Two-electron density-matrix bounds for triplet ReCH₂⁺, (8e, 8o)

The model geometry, chosen for the triplet, is planar C2v, with these bond lengths in Å: Re–C 1.84; each C–H 1.12. Angle: H1–C–H2 116°. H is the Coulomb Hamiltonian of 8 electrons in the 8 natural orbitals of a ³B₁ CASSCF/def2-SVP (core potential on Re) solution, with 7 inner orbitals (4 a₁, 1 b₁, 2 b₂) kept full. This finite model is defined by its integrals in double precision, and its lower bounds say nothing about the continuum.

Orbitals (C2v labels; main atomic weights):
1 (a₁): σ(Re–C); C 2p 47%, Re 5d 34%
2 (b₁): π(Re–C); Re 5d 61%, C 2p 39%
3 (a₁), 4 (b₂), 5 (a₂): Re 5d
6 (a₁): on Re; Re 6s 54%, Re 5d 39%
7 (b₁): π*(Re–C); C 2p 59%, Re 5d 39%
8 (a₁): σ*(Re–C); Re 6s 34%, Re 5d 25%, C 2p 21%

The determinant Φ with occupations |22211000⟩ and unpaired spins up lies at −116.0906 hartree. E is H's lowest triplet eigenvalue, in millihartree (mEh) from there, and −E will be called the correlation energy. How closely does each positivity condition bound E, and what does it forbid?

Energy bounds are rounded outwards (lower ones down, upper ones up). The gaps and percentages that follow come from the printed numbers, and are rounded down where marked ≥.

⟨H⟩ is linear in the one- and two-electron density matrices (the moments), so its minimum under conditions that every state obeys is a lower bound, here certified in interval arithmetic. The minimizing moments are called the optimum. With annihilators a, occupations n = a†a and their total N, ⟨B†B⟩ ≥ 0 for any linear combination B of monomials aa (D), a†a† (Q) or a†a (G). For aaa (T1) or a†aa (T2), the three-electron terms cancel in ⟨B†B + BB†⟩ ≥ 0. With S_z = S = 1, the sum rules are ⟨X(N↑ − 5)⟩ = ⟨X(N↓ − 3)⟩ = ⟨XS₊⟩ = 0 for X = 1 or a†a. They fix 10 ↑↑, 15 ↑↓ and 3 ↓↓ electron pairs, and 3, 15 and 10 hole pairs. The 840 distinct moments fill blocks of these sizes.
operators | A₁ | A₂ | B₁ | B₂
D, Q, ΔS_z = 0 | 22 | 12 | 18 | 12
D, Q, ΔS_z = ±1 | 7 | 6 | 9 | 6
G, ΔS_z = 0 | 44 | 24 | 36 | 24
G, ΔS_z = ±1 | 22 | 12 | 18 | 12
T1, ΔS_z = ±1/2 | 58 | 52 | 62 | 52
T1, ΔS_z = ±3/2 | 10 | 15 | 16 | 15
T2, ΔS_z = ±1/2 | 206 | 164 | 202 | 164
T2, ΔS_z = ±3/2 | 58 | 52 | 62 | 52

Full CI (604 ³B₁ functions) gives a state Ψ with the leading weights |22211000⟩ 0.366, |22111100⟩ 0.298, |22011200⟩ 0.230, |20211020⟩ 0.017, |20111120⟩ 0.014, |20011220⟩ 0.010 and occupations 1.951, 1.865, 1.156, 1.004, 0.998, 0.849, 0.131, 0.045. With such a weight, Φ may lie well above the Hartree–Fock determinant, which would make relative gaps look smaller. Another triplet lies only about 13 mEh higher, so an optimum may resemble a mixture of states more than Ψ. Ψ proves E ≤ −126.562 and is numerically exact, so a lower bound's gap to that is its own slack. Among cheaper upper bounds, CISD (100 functions) gives −97, CISDT (300 functions) gives −113.6 and CISDTQ (500 functions) gives −124.3, with excitations counted by orbital occupations.

In the ladder, Pauli caps each spin orbital at one electron. An eigenvalue is the least value of a condition's mean square over B with coefficients of norm 1, and the last column has those below −10⁻⁵ of the next two conditions, at each optimum.
conditions | E ≥ | gap | gap over −E | seconds | eigenvalues
D | −2446 | 2319.438 | 1833% | 0.3 | Q −2.9, G −12
D+Pauli | −1834 | 1707.438 | 1349% | 0.3 | Q −1.0, G −4.7
DQ | −569 | 442.438 | 350% | 0.3 | G −1.3, T1 −0.40
DG | −150.9 | 24.338 | 19% | 0.4 | Q −0.13, T1 −0.13
DQG | −144.31 | 17.748 | 14% | 0.4 | T1 −0.038, T2 −0.047
DQG+T1 | −136.96 | 10.398 | 8.2% | 0.8 | T2 −0.019
DQG+T2 | −128.541 | 1.979 | 1.6% | 6.0 | T1 −0.0038
DQG+T1+T2 | −128.453 | 1.891 | 1.5% | 6.8 | –

D alone lets orbital 5 [Re 5d] hold 3.95 electrons, and Pauli closes 26% of the D gap.

The D+Pauli optimum violates Q, for example on orbitals 3, 5 [Re 5d]. For B = a†₃↑a†₅↑, B†B = (1−n₃↑)(1−n₅↑) = 1 − n₃↑ − n₅↑ + n₃↑n₅↑ has the mean 0.002 in Ψ, but −0.957 in that optimum. In all, Q closes 74% of the D+Pauli gap. Imposing this inequality alone gives E ≥ −1816, or 1.4% of the gain from Q. All of Q on these 2 orbitals gives E ≥ −1801, or 2.6% of that gain.

The DQ optimum violates G, for example on orbitals 3, 4 [Re 5d]. For B = a†₄↑a₃↓, B†B = n₃↓(1−n₄↑) = n₃↓ − n₃↓n₄↑ has the mean 0.003 in Ψ, but −0.327 in that optimum. In all, G closes 96% of the DQ gap. Imposing this inequality alone gains next to nothing. All of G on these 2 orbitals gives E ≥ −566, or 0.7% of the gain from G.

Q closes 27% of the DG gap. Its eigenvalue −0.13 at that optimum belongs to B = 0.61 a†₂↑a†₂↓ + 0.38 a†₁↑a†₁↓ + 0.37 a†₃↑a†₃↓ + 0.35 a†₆↑a†₆↓ + 0.28 a†₄↑a†₄↓ + …

The DQG optimum violates T1, for example on orbitals 1 [σ(Re–C)], 4 [Re 5d] and 8 [σ*(Re–C)]. For B = a₈↓a₄↑a₁↓ (braces are anticommutators), {B†, B} = n₁↓n₄↑n₈↓ + (1−n₁↓)(1−n₄↑)(1−n₈↓) = 1 − n₁↓ − n₄↑ − n₈↓ + n₁↓n₄↑ + n₁↓n₈↓ + n₄↑n₈↓ has the mean 0.003 in Ψ, but −0.006 in that optimum. In all, T1 closes 41% of the DQG gap. Imposing this inequality alone gives E ≥ −144.29, or 0.3% of the gain from T1. All of T1 on these 3 orbitals gives E ≥ −144.22, or 1.2% of that gain.

The DQG optimum violates T2, for example on orbitals 2 [π(Re–C)], 4, 5 [Re 5d], 6 [on Re] and 7 [π*(Re–C)]. Take B₁ = a†₅↓a₇↑a₄↓ and B₂ = a†₆↑a₇↑a₂↑.
rounded mean of | Ψ | DQG
{B₁†, B₁} = n₄↓(1−n₅↓)n₇↑ + (1−n₄↓)n₅↓(1−n₇↑) = n₅↓ − n₄↓n₅↓ + n₄↓n₇↑ − n₅↓n₇↑ | 0.021 | 0.081
{B₂†, B₂} = n₂↑(1−n₆↑)n₇↑ + (1−n₂↑)n₆↑(1−n₇↑) | 0.007 | 0.007
{B₁†, B₂} = −[n₇↑ + (1−n₇↑)]a†₄↓a†₆↑a₅↓a₂↑ = −a†₄↓a†₆↑a₅↓a₂↑ | 0.000 | −0.032
In the last column the cross term's size exceeds the Cauchy–Schwarz limit √(0.081×0.007) = 0.024. For B = B₁ + 2B₂, ⟨B†B + BB†⟩ = 0.081 + 4×0.007 − 4×0.032 = −0.019, against 0.049 in Ψ. In all, T2 closes 89% of the DQG gap. Imposing this 2×2 block alone gains next to nothing. All of T2 on these 5 orbitals gives E ≥ −143.54, or 4.9% of the gain from T2.

The DQG+T1 optimum violates T2, for example on orbitals 1 [σ(Re–C)], 2 [π(Re–C)], 4, 5 [Re 5d], 7 [π*(Re–C)] and 8 [σ*(Re–C)]. Take B₁ = a†₁↑a₈↓a₇↓, B₂ = a†₄↑a₈↓a₅↓, B₃ = a†₈↑a₇↓a₁↓ and B₄ = a†₈↑a₈↓a₂↓, with {B₂†, B₃} = 0.
rounded mean of | Ψ | DQG+T1
{B₁†, B₁} = (1−n₁↑)n₇↓n₈↓ + n₁↑(1−n₇↓)(1−n₈↓) = n₁↑ − n₁↑n₇↓ − n₁↑n₈↓ + n₇↓n₈↓ | 0.9200 | 0.9001
{B₂†, B₂} = (1−n₄↑)n₅↓n₈↓ + n₄↑(1−n₅↓)(1−n₈↓) | 0.7361 | 0.7058
{B₃†, B₃} = n₁↓n₇↓(1−n₈↑) + (1−n₁↓)(1−n₇↓)n₈↑ | 0.0574 | 0.0729
{B₄†, B₄} = n₂↓(1−n₈↑)n₈↓ + (1−n₂↓)n₈↑(1−n₈↓) | 0.0145 | 0.0173
{B₁†, B₂} = −[n₈↓ + (1−n₈↓)]a†₄↑a†₇↓a₅↓a₁↑ = −a†₄↑a†₇↓a₅↓a₁↑ | −0.0012 | −0.0037
{B₁†, B₃} = [n₇↓ + (1−n₇↓)]a†₈↑a†₈↓a₁↓a₁↑ = a†₈↑a†₈↓a₁↓a₁↑ | −0.0981 | −0.1083
{B₁†, B₄} = [n₈↓ + (1−n₈↓)]a†₇↓a†₈↑a₂↓a₁↑ = a†₇↓a†₈↑a₂↓a₁↑ | −0.0831 | −0.0962
{B₂†, B₄} = −[n₈↓ + (1−n₈↓)]a†₅↓a†₈↑a₄↑a₂↓ = −a†₅↓a†₈↑a₄↑a₂↓ | 0.0098 | 0.0299
{B₃†, B₄} = [(1−n₈↑) + n₈↑]a†₁↓a†₇↓a₈↓a₂↓ = a†₁↓a†₇↓a₈↓a₂↓ | 0.0255 | 0.0322
For B = B₁ − B₂ − 5B₃ + 15B₄, the last column gives ⟨B†B + BB†⟩ = 0.9001 + 0.7058 + 25×0.0729 + 225×0.0173 + 2×0.0037 + 10×0.1083 − 30×0.0962 − 30×0.0299 − 150×0.0322 = −0.2017, against 0.7250 in Ψ. In all, T2 closes 82% of the DQG+T1 gap. Imposing this 4×4 block alone gives E ≥ −136.94, or 0.2% of the gain from T2. All of T2 on these 6 orbitals gives E ≥ −136.75, or 2.5% of that gain.

The optima's moments, here and above, are uncertified. In this selection, n with no arrow counts both spins, and S is an orbital's spin.
rounded mean of | Ψ | DQG+T1+T2 | DQG+T1 | DQG | DQ
n₁ | 1.951 | 1.947 | 1.939 | 1.937 | 1.544
n₂ | 1.865 | 1.853 | 1.833 | 1.808 | 1.364
n₃ | 1.156 | 1.146 | 1.130 | 1.121 | 1.010
n₄ | 1.004 | 1.005 | 1.003 | 1.015 | 1.019
n₅ | 0.998 | 1.004 | 1.009 | 1.027 | 1.003
n₆ | 0.849 | 0.856 | 0.873 | 0.859 | 1.024
n₇ | 0.131 | 0.139 | 0.161 | 0.177 | 0.638
n₈ | 0.045 | 0.048 | 0.053 | 0.057 | 0.398
a†₆↑a†₆↓a₃↓a₃↑ | −0.319 | −0.308 | −0.290 | −0.276 | −0.175
a†₇↑a†₇↓a₂↓a₂↑ | −0.197 | −0.196 | −0.208 | −0.217 | −0.262
a†₈↑a†₈↓a₁↓a₁↑ | −0.098 | −0.100 | −0.108 | −0.121 | −0.232
S₃·S₄ | −0.165 | −0.147 | −0.115 | −0.110 | −0.016
S₄·S₆ | −0.155 | −0.147 | −0.127 | −0.116 | −0.126

So −128.453 ≤ E ≤ −126.562. CISD provably holds at least 97/144.31 ≥ 67.2% of the correlation energy by DQG, and 97/128.453 ≥ 75.5% by DQG+T1+T2.